First hole band in a continuum model of alternately twisted trilayer WSe₂ at 4.5°

Take a moiré period of 4.2 nm and a mass of 0.43 mₑ, rounded so that a wave p = (h, j), in reciprocal vectors 60° apart, costs 264|p|² = 264(h² + hj + j²) meV. Summing over g = (1, 0), (−1, 1), (0, −1), and with illustrative couplings, one valley's holes see −16 Σ cos(g·r + 90°) in layer 1, −32 Σ cos(g·r − 90°) in layer 2 and −16 Σ cos(g·r + 90°) in layer 3. Tunnelling out of layer 2 multiplies by −18 Σ exp(iq·r), over q = (−1/3, −1/3), (2/3, −1/3), (−1/3, 2/3). Bloch vector k has p = k + G + K in layers 1 and 3 and k + G − K in layer 2, with K = (1/3, 1/3). G is any reciprocal vector. With bands E₁(k) ≤ E₂(k) ≤ …, bound the first one's width W and the gap Δ = min E₂ − max E₁, and test whether the band is topological.

Bounds not marked as approximate are rounded outwards (lower ones down, upper ones up), scaled squared distances up and margins down. Percentages and bounds on W and Δ come from the printed numbers.

The potential is at least −83.2 and the tunnelling at most 76.4 in norm, so H ≥ 264|p|² − 159.6. Using that on the waves beyond a cutoff, in the Schur complement, gives a lower matrix to set against Ritz's. At Γ and ±K, combine each wave with its turns by 120°, which takes (1, 0) to (−1, 1), and by 240°, weighted by 1, ωᵐ and ω²ᵐ, with ω = exp(2πi/3). H conserves this rotation index m, and the waves with |p|² ≤ 1/3 give these small matrices:

k | m | layer: diagonal entry | size of coupling | lowest level ≤ | with more waves
Γ | 0 | 1: 88 − 16 cos 90° = 88; 2: 88 − 32 cos 90° = 88; 3: 88 − 16 cos 90° = 88 | 36, 36 | 37.1 | [34.5, 34.6]
Γ | 1 | 1: 88 − 16 cos 210° ≈ 101.86; 2: 88 − 32 cos 210° ≈ 115.71; 3: 88 − 16 cos 210° ≈ 101.86 | 18, 18 | 82.5 | [74.4, 74.5]
Γ | 2 | 1: 88 − 16 cos 330° ≈ 74.14; 2: 88 − 32 cos 330° ≈ 60.29; 3: 88 − 16 cos 330° ≈ 74.14 | 18, 18 | 40.9 | [39.5, 39.6]
K | 0 | 1: 88 − 16 cos 90° = 88; 2: 0; 3: 88 − 16 cos 90° = 88 | 18√3, 18√3 | −18.2 | [−23.3, −23.2]
K | 1 | 1: 88 − 16 cos 330° ≈ 74.14; 3: 88 − 16 cos 330° ≈ 74.14 | 0 | 74.2 | [67.2, 67.3]
K | 2 | 1: 88 − 16 cos 210° ≈ 101.86; 3: 88 − 16 cos 210° ≈ 101.86 | 0 | 101.9 | [92.1, 92.2]
−K | 0 | 1: 0; 2: 88 − 32 cos 90° = 88; 3: 0 | 18√3, 18√3 | −18.2 | [−20.2, −20.1]
−K | 1 | 2: 88 − 32 cos 330° ≈ 60.29 | – | 60.3 | [51.3, 51.4]
−K | 2 | 2: 88 − 32 cos 210° ≈ 115.71 | – | 115.8 | [102.2, 102.3]

In the whole zone |k| ≤ 1/√3, and one lower matrix serves for all levels below 69 if the omitted waves lie higher:

waves | omitted waves at least | upper − lower for E₁ and E₂ at the corners
36 | 264(√(13/3) − 1/√3)² − 159.6 ≈ 438 | up to about 0.15
63 | 264(√(19/3) − 1/√3)² − 159.6 ≈ 833 | up to about 0.0021

The rotations and a mirror with complex conjugation leave 1/6 of the zone, a triangle with corners Γ = (0, 0), K′ = (2/3, −1/3) and K = (1/3, 1/3) (K′ is equivalent to −K). Cut it into cells, and let μ ≤ E₁ be the lower matrix's least eigenvalue. For any point c, μ − 264|k − c|² is concave in k, so its least value at the corners bounds the whole cell. With rounded entries, four triangles give E₁ ≥ −32.1:

corners | μ there | c | 264 × squared distance to c | least difference
Γ, (1/3, −1/6), (1/6, 1/6) | 34.5, −4.2, −6.6 | (0.24, 0.02) | 16.6, 6.9, 4.3 | −11.1
(1/6, 1/6), (1/3, −1/6), K | −6.6, −4.2, −23.3 | (0.33, 0.16) | 6.8, 27.9, 8.1 | −32.1
(1/3, −1/6), (1/2, 0), K | −4.2, −14.3, −23.3 | (0.33, 0.16) | 27.9, 7.3, 8.1 | −32.1
(1/3, −1/6), K′, (1/2, 0) | −4.2, −20.2, −14.3 | (0.61, −0.21) | 17.6, 3.1, 8.8 | −23.3

From above, freeze each cell's lowest state at its centre. Its energy is convex in k, so the corners prove E₁ ≤ 40.5:

corners | frozen state's energy there
Γ, (1/6, −1/12), (1/6, 1/6) | 40.5, 22.8, 0.5
(1/6, −1/12), (1/3, −1/6), (1/6, 1/6) | 18.1, 3.5, 9.1
(1/6, 1/6), (1/3, −1/6), K | −5.0, 24.0, −16.0
(1/3, −1/6), K′, K | 2.3, −2.0, 20.6

E₂ is bounded from below like E₁, after adding to the lower matrix a large multiple of the projector on the centre's lowest state, which has rank one. Conversely, E₁ ≤ −23.222 at K, E₁ ≥ 34.581 at Γ and E₂ ≤ −1.453 at K′, so Δ ≤ −36.034 and W ≥ 57.803. The slack is the distance to that, as a share of it. Now bisect the worst cell repeatedly, each half keeping its parent's bound if that is better. Here the corner values and distances aren't rounded.

triangles, at most | min E₁ ≥ | max E₁ ≤ | min E₂ ≥ | W ≤ | slack | time
4 | −31.6 | 40.5 | −1.5 | 72.1 | 25% | 0.1 s
16 | −23.244 | 34.603 | −1.456 | 57.847 | 0.076% | 0.3 s

So 57.803 ≤ W ≤ 57.847 and −36.059 ≤ Δ ≤ −36.034 meV. The bands overlap in energy, so these bounds don't show that band 1 is separate, or decide its Chern number.

As the phase varies from its 90°, these are the lowest state's m and the least margin by which it lies below the next:

phase | Γ | K | −K
10° | 0, by 61 | 0, by 102 | 0, by 28
40° | 0, by 44 | 0, by 103 | 0, by 25
70° | 0, by 20 | 0, by 95 | 0, by 21
100° | 2, by 1.8 | 0, by 88 | 0, by 17
130° | 2, by 15 | 0, by 86 | 0, by 15
160° | 2, by 13 | 0, by 87 | 0, by 13

So bands 1 and 2 touch at Γ between 70 and 100°.